Blume–Emery–Griffiths model on the half-garnet lattice, with J₁, K₁, h and D

The infinite half-garnet lattice has sites (3,0,−2), (2,1,0), (−2,3,0), (0,2,1), (1,0,2), (0,−2,3), repeated with periods (4,4,4), (4,−4,4) and (−4,4,4), with metric R² = x² + y² + z². Each site has a spin S = 0 or ±1, and H = Σ J SᵢSⱼ + Σ K Sᵢ²Sⱼ² + Σ D Sᵢ² − Σ h Sᵢ, counting each pair once, with couplings labelled by symmetry class.

class | R² | example | pairs per site
1 | 6 | (2,1,0) to (0,2,1) | 2

Bound the ground-state energy per site, E₀, for (J₁, K₁, h, D) = (6, 3, 1, 7), (3, 1, 1, 1) and (−4, 2, 3, 1).

With spatial averages M = ⟨S⟩, Q = ⟨S²⟩, C = ⟨SᵢSⱼ⟩ and X = ⟨Sᵢ²Sⱼ²⟩, the energy per site is E = 2J₁C₁ + 2K₁X₁ − hM + DQ. An inequality that holds in every state of a small cluster can be averaged over all the cluster's symmetry images. That makes it a linear constraint on these moments in any configuration, periodic or not. Below, a, b, c, … are the values on a cluster's sites, in order, and brackets give the classes of their pairs. Each step adds a constraint that the last optimum violates, and minimizes E again. The steps were picked from a wider search, with the final certificate known.

For (6, 3, 1, 7), E = −M + 7Q + 12C₁ + 6X₁. Term by term, E ≥ −13 at the moments (M, Q, C₁, X₁) = (1, 0, −1, 0).
On the site a (2,1,0), the integer N = a has ⟨N⟩ = M and ⟨N²⟩ = Q, so N(N−1) ≥ 0 gives L₁ = −M + Q ≥ 0. It was −1 at the last optimum; now linear programming gives E ≥ −12 at (0, 0, −1, 0).
On (2,1,0), (0,2,1) [in class 1], (a+b)(a+b+1) ≥ 0 gives L₂ = M + Q + C₁ ≥ 0. It was −1; now E ≥ −9 at (1/2, 1/2, −1, 0).
On the sites of L₂, (a+b)(a+b−1) ≥ 0 gives L₃ = −M + Q + C₁ ≥ 0. It was −1; now E ≥ −5 at (0, 1, −1, 0).
On the sites of L₂, ab + a²b² ≥ 0 in all 3² states, so L₄ = C₁ + X₁ ≥ 0. It was −1; now E ≥ 0 at (0, 0, 0, 0).
The certificate is E = 3L₂ + 4L₃ + 5L₄ + X₁, in which no term is negative. From above, a search of periodic cells suggests S = 0 everywhere. Per cell SᵢSⱼ sums to 0 over 12 pairs, which matches the optimum, so E₀ = 0.
Relative to the ordering energy (a uniformly random configuration’s energy minus this one’s), 22/3, the gap went 177%, 164%, 123%, 68%, 0, and dropping one constraint reopens it to 68% (L₂), 41% (L₃) or 68% (L₄). For general couplings the multipliers are (D − h)/2 on L₂, (h + D)/2 on L₃, 2J₁ − D on L₄ and 2K₁ + D − 2J₁ on X₁. Varying D alone, the proof holds for 6 ≤ D ≤ 12.

For (3, 1, 1, 1), E = −M + Q + 6C₁ + 2X₁. With L₁ to L₄, E ≥ −3 at (0, 1, −1, 1).
On the equilateral triangle a (2,1,0), b (0,2,1), c (1,0,2) [all pairs in class 1], (a+b+c)(a+b+c−1) ≥ 0 gives L₅ = −M + Q + 2C₁ ≥ 0. It was −1; now E ≥ −4/3 at (−1/3, 1, −2/3, 2/3).
On the sites of L₅, (a+b+c)(a+b+c+1) ≥ 0 gives L₆ = M + Q + 2C₁ ≥ 0. It was −2/3; now E ≥ −1 at (0, 1, −1/2, 1/2).
On the sites of L₂, −a² − b² + a²b² ≥ −1 in all 3² states, so L₇ = 1 − 2Q + X₁ ≥ 0. It was −1/2; now E ≥ −2/3 at (0, 2/3, −1/3, 1/3).
The certificate is E + 2/3 = (4/3)L₄ + (5/3)L₅ + (2/3)L₆ + (2/3)L₇. Take S = −1 where x ≡ 0 mod 4; S = +1 for 1, 3; otherwise S = 0 (6-site cell). Per cell SᵢSⱼ sums to −4 over 12 pairs, which matches the optimum, so E₀ = −2/3.
Relative to the ordering energy, 14/9 + 2/3 = 20/9, the gap went 105%, 30%, 15%, 0, and dropping one constraint reopens it to 15% (L₄), 38% (L₅), 15% (L₆) or 15% (L₇). As C₁ = −1/3 − (1/3)L₄ + (1/3)L₅ + (1/3)L₆ + (1/3)L₇, any configuration within ε of E₀ has −1/3 − (1/4)ε ≤ C₁ ≤ −1/3 + (1/2)ε.

For (−4, 2, 3, 1), E = −3M + Q − 8C₁ + 4X₁. With L₁ to L₇, E ≥ −9 at (1/2, 1/2, 1, 0).
On the sites of L₂, −ab + a²b² ≥ 0 in all 3² states, so L₈ = −C₁ + X₁ ≥ 0. It was −1; now E ≥ −6 at (1, 1, 1, 1).
The certificate is E + 6 = L₁ + 4L₈ + 2(1 − M) + 4(1 − C₁). Take S = +1 everywhere. Per cell SᵢSⱼ sums to 12 over 12 pairs, which matches the optimum, so E₀ = −6.
Relative to the ordering energy, 22/9 + 6 = 76/9, the gap went 36%, 0, and dropping one constraint reopens it to 12% (L₁) or 36% (L₈). For general couplings the multipliers are D on L₁, 2K₁ on L₈, h − D on (1 − M) and −2J₁ − 2K₁ on (1 − C₁). Varying D alone, the proof holds for 0 ≤ D ≤ 3.

The searches whose results were kept took 0.3 s.